Slowest relaxation of a stirred mixture of 5 species

N particles react by
2A ⇌ C + E, k = 3 forward, 2 back
A + B ⇌ 2E, k = 18 forward, 8 back
A + C ⇌ 2B, k = 1 forward, 1 back
A + C ⇌ C + D, k = 1 forward, 2 back
A + D ⇌ C + E, k = 3 forward, 1 back
B + C ⇌ B + E, k = 3 forward, 2 back
B + E ⇌ C + D, k = 1 forward, 3 back
2D ⇌ 2E, k = 9 forward, 1 back
at rates k·nn′/N, or k·n(n − 1)/N for like reactants. Bound the master equation's least nonzero decay rate Δ, over all compositions, as N → ∞.

All bounds are rounded outwards (lower ones down, upper ones up). The percentage width comes from the printed bounds.

Write dp/dt = −Hp/N. Detailed balance holds at A:B:C:D:E = 2:2:2:1:3, so H is similar to a sum of positive terms hᵢⱼ, one for each pair of particles. Two particles: H = [[6,0,−2], [0,3,−1], [−6,−3,3]] on AA,AD,CE; H = [[18,0,−16], [0,18,−2], [−18,−18,18]] on AB,DD,EE; H = [[2,−2,0,0,−2], [−1,2,0,0,0], [0,0,3,−2,0], [0,0,−3,3,−3], [−1,0,0,−1,5]] on AC,BB,BC,BE,CD; and H = 0 on any other pair. So a pair term has norm 36.

Upper bounds. The fractions obey a′ = −6a² − 18ab − 2ac − 3ad + b² + 2cd + 5ce + 8e², b′ = −18ab + 2ac − 2b² − be + 3cd + 8e², c′ = 3a² − ac + 3ad + b² − 3bc + 3be − 3cd − 3ce, d′ = ac − 3ad + be − 5cd + ce − 18d² + 2e², e′ = 3a² + 36ab + 3ad + 3bc − 3be + 3cd − 3ce + 18d² − 18e². Near an equilibrium, linear observables are eigenfunctions up to an error of order 1/√N, so each nonzero eigenvalue x of the linearized dynamics is at least Δ. Among the species present, its matrix is minus the Jacobian. For absent species it is instead minus the rate matrix of one such particle in that background, which counts as lost when a reaction leaves two of them. For example, by composition A:B:C:D:E,
0:0:1:0:0 has [[2,0,0,−2,0], [0,3,0,0,0], [0,0,0,0,0], [−1,0,0,5,0], [0,0,0,0,3]], x(x − 3)²(x² − 7x + 8) = 0, so Δ ≤ (7 − √17)/2 ≤ 1.439.
2:2:2:1:3 has [[67,32,−13,2,−58], [32,47,−7,−6,−46], [−13,−7,20,0,0], [1,−3,0,52,−16], [−87,−69,0,−48,120]]/10, x(500x⁴ − 15300x³ + 122335x² − 346407x + 316608) = 0, so Δ ≤ 1.953.

Lower bounds. H² sums products of pair terms that coincide (≥ 0), share one particle (T) or are disjoint (R ≥ 0). If T + tR ≥ κH for n particles and some fixed t, averaging over the n-subsets of N particles gives T + tR(n − 3)/(N − 3) ≥ κH(N − 2)/(n − 2). For large N the left side is at most H², so Δ ≥ κ/(n − 2).

Lower bounds on Δ as n grows. Knabe's version uses only the n-particle gap ε and the pair term's norm, and the other columns are κ/(n − 2):
n | largest matrix | gap ε of H ≥ | Knabe (ε − 36)/(n − 2) | t = 0 | t = 1 | t = 100 | seconds
3 | 34 | 0.2247 | none | fails (≈ −13) | fails (≈ −13) | fails (≈ −13) | 0.02
4 | 69 | 0.8026 | none | fails (≈ −5.4) | fails (≈ −3.9) | fails (≈ −1.7) | 0.03
5 | 125 | 1.699 | none | fails (≈ −2.9) | fails (≈ −1.7) | 1.345 | 0.06
7 | 329 | 4.339 | none | fails (≈ −1.4) | fails (≈ −0.30) | 1.427 | 0.4

So 1.427 ≤ Δ ≤ 1.439, a width of 0.83% of the upper bound. A worst state (uncertified) at n = 7, t = 100 has mean composition 12:<1:86:2:<1%, against 0:0:100:0:0% for the best equilibrium above.